A band-filling lower bound for the Hubbard model on the trellis lattice at n = 1

Spin-½ electrons move on an infinite two-dimensional lattice with sites A and B in each cell. Each cell's bonds, with the far end's cell offset in brackets, are of three types:
  α (legs): A–A(1,0), B–B(1,0), with t = 1
  β (rungs): A–B, with t = 0.5
  γ (between ladders): B–A(0,1), B–A(1,1), with t = 0.25
Each site has five bonds.

  H = −Σ_bonds t T_ij + Σ_sites U d_i,

with T_ij = Σ_σ (c†_iσ c_jσ + h.c.), n_i = n_i↑ + n_i↓ and d_i = n_i↑ n_i↓. Here U = 8. There is n = 1 electron per site, and e is the ground-state energy per site. How well does Pauli's principle for the Hubbard operators bound e?

Bounds are rounded outwards (lower ones down, upper ones up). Gaps and percentages come from the printed numbers.

All sites are equivalent, so a ground state averaged over lattice symmetries and spin rotations has ⟨n_iσ⟩ = 1/2. Split c_σ into ξ_σ = c_σ(1 − n_−σ) and η_σ = c_σ n_−σ. Their mean anticommutators are 1/2 and 1/2, with no cross term. On a site Σ_σ η†η = 2d and ξ†η = 0, so for any μ and λ, H − μN is a quadratic form in (ξ, η). Each level ε of the hopping matrix gives it the block [[ε − μ, ε − λ], [ε − λ, ε − μ + 4]]. Since 0 ≤ A†A ≤ {A, A†} for any sum A of these operators, the matching block of occupations lies between 0 and diag(1/2, 1/2). Its least energy f is the sum of the negative eigenvalues of that diagonal matrix times the form's block. They solve E² − τE + D = 0, with τ the product's trace and D its determinant. With both spins,
  e ≥ μ + 2 avg f(ε),
where avg is the mean over the levels.

At wave vector k the levels solve ε² + (4 cos k₁)ε + 1.625 − 0.125 cos k₁ − 0.25 cos k₂ + 2 cos 2k₁ − 0.25 cos(k₁ + k₂) = 0. Let w sum the products of t over the walks of j steps from A to each site. By j:
    1: 1 on A(−1,0), A(1,0); 0.5 on B; 0.25 on B(−1,−1), B(0,−1). Σw² = 2.375.
    2: 2.375 on A; 1 on A(−2,0), B(−1,0), B(1,0), A(2,0); 0.5 on B(−2,−1), B(−1,−1), B(0,−1), B(1,−1); 0.125 on A(−1,−1), A(0,−1), A(0,1), A(1,1); 0.0625 on A(−1,0), A(1,0). Σw² = 1371/128.
The moment M_j = avg ε^j is (−1)^j w at the start, and M_2j = Σw². These and longer walks give M_1 = 0, M_2 = 2.375, M_3 = −0.375, M_4 = 1371/128, M_5 = −4.53125, M_6 ≈ 60.339, M_7 ≈ −43.692 and M_8 ≈ 379.50. Numbers marked ≈ are rounded from exact fractions, which the later steps use.

A site's |t| add up to 3, so x = ε/3 lies in [−1, 1], and any polynomial p(x) ≤ f there gives a bound. It suffices that p ≤ 0, p ≤ τ and p² − τp + D ≥ 0, which exact root isolation confirms. The mean of x^j is M_j/3^j, shown rounded where it is long.
  μ = 2.2, λ = 0: τ = ε − 0.2, D = −0.1ε − 0.99, p = −0.891x² + 1.5x − 1.128, and 2.2 + 2(−1.128 − 0.891 × 19/72) gives e ≥ −0.5263.
  μ = 2.1, λ = 0: τ = ε − 0.1, D = −0.05ε − 0.9975, p = 0.239x⁴ − 1.036x² + 1.5x − 1.057, and 2.1 + 2(−1.057 − 1.036 × 19/72 + 0.239 × 0.13223) gives e ≥ −0.4976.
  μ = 2.1, λ = 0: τ = ε − 0.1, D = −0.05ε − 0.9975, p = −0.17x⁶ − 0.008x⁵ + 0.463x⁴ + 0.006x³ − 1.104x² + 1.499x − 1.052, and 2.1 + 2(−1.052 − 1.104 × 19/72 + 0.006 × (−1/72) + 0.463 × 0.13223 − 0.008 × (−0.018647) − 0.17 × 0.082769) gives e ≥ −0.4923.
For the last, with each entry rounded from its exact value:
ε | τ | D | roots | f | p
−3 | −3.100 | −0.848 | −3.353, 0.253 | −3.353 | −3.360
−2.25 | −2.350 | −0.885 | −2.680, 0.330 | −2.680 | −2.682
−1.5 | −1.600 | −0.923 | −2.050, 0.450 | −2.050 | −2.052
−0.75 | −0.850 | −0.960 | −1.493, 0.643 | −1.493 | −1.494
0 | −0.100 | −0.998 | −1.050, 0.950 | −1.050 | −1.052
0.75 | 0.650 | −1.035 | −0.743, 1.393 | −0.743 | −0.744
1.5 | 1.400 | −1.073 | −0.550, 1.950 | −0.550 | −0.552
2.25 | 2.150 | −1.110 | −0.430, 2.580 | −0.430 | −0.432
3 | 2.900 | −1.148 | −0.353, 3.253 | −0.353 | −0.366

Upper bounds come from trial states. Uncorrelated sites, filled at random so as to minimize just the on-site terms, have energy 0. A Hartree–Fock state in a doubled cell (local spins up to 0.47, hardly any net spin) gives e ≤ −0.2807. Separate strips holding 4/5 of the bonds, in matrix-product states of bond dimension 120, give e ≤ −0.3341. A gap is the distance from a lower bound to −0.3341, relative to the energy 0.3341 gained over the uncorrelated sites.

Higher degrees use longer walks:
highest degree allowed | μ | λ | lower bound | gap | seconds
2 | 2.2 | 0 | −0.5263 | 58% | 0.6
4 | 2.1 | 0 | −0.4976 | 49% | 0.2
6 | 2.1 | 0 | −0.4923 | 47% | 0.5
8 | 1.96 | 0.02 | −0.4892 | 46% | 0.3
12 | 2.38 | 0.02 | −0.4889 | 46% | 0.6
16 | 1.95 | 0.02 | −0.4889 | 46% | 0.7
24 | 2.08 | 0.02 | −0.4889 | 46% | 1

Bounding the two parts of H separately gives −1.3398 for the free band (at degree 24) and 0 for the on-site term, a gap of 301%. The table's last row closes 85% of that. With λ = μ, so that no multiple of ξ†η = 0 is added to H − μ Σ c†c, degree 24 gives −0.8151 in place of −0.4889.

Anderson's bound instead spreads one cell of H − μN over equivalent terms of an operator h on the sites B00 A01 B10 A11 B11 A21, numbered from 1, and takes its lowest level over all particle numbers. Sites are named by position, so B10 is site B of cell (1,0). The best weights, at μ = 4.04, round to
  h = −0.01 T_13 − 1.99(T_24 + T_46)/2 − 0.5 T_45 − 0.09(T_12 + T_36)/2 − 0.41(T_14 + T_34)/2 + 0.08(d_1 + d_3)/2 + 2.69(d_2 + d_6)/2 + 13.19 d_4 + 0.04 d_5 − 0.06(n_1 + n_3)/2 − 1.41(n_2 + n_6)/2 − 6.62 n_4 + 0.01 n_5.
With 0, 1, 2, … electrons the lowest levels are about 0.00, −6.98, −8.44, −8.98, −9.011, −9.036, −9.043, −9.040, −9.014, −8.94, −8.47, −7.09, −0.16. The proved minimum gives e ≥ [−9.0426 + 4.04 × 2]/2 = −0.4813. A separate certificate, not shown, has less rounded coefficients, and its own minimum over all particle numbers gives −0.4811.
Below, n varies, and new upper bounds are from mean-field states.
n | separate parts | degree 24 | cluster | upper bound
1/4 | −0.6205 | −0.6064 | −0.7033 | −0.5103
1/2 | −1.0175 | −0.9238 | −1.0580 | −0.6928
3/4 | −1.2574 | −0.9265 | −0.9485 | −0.5130
1 | −1.3398 | −0.4889 | −0.4811 | −0.3341
The cluster beats the degree-24 bound at n = 1.

Result: −0.4811 ≤ e ≤ −0.3341, a gap of 44%. The lower bound comes from the separate certificate for the cluster. The best mean-field energy found, −0.2807, is too high by 0.0534 to 0.2004.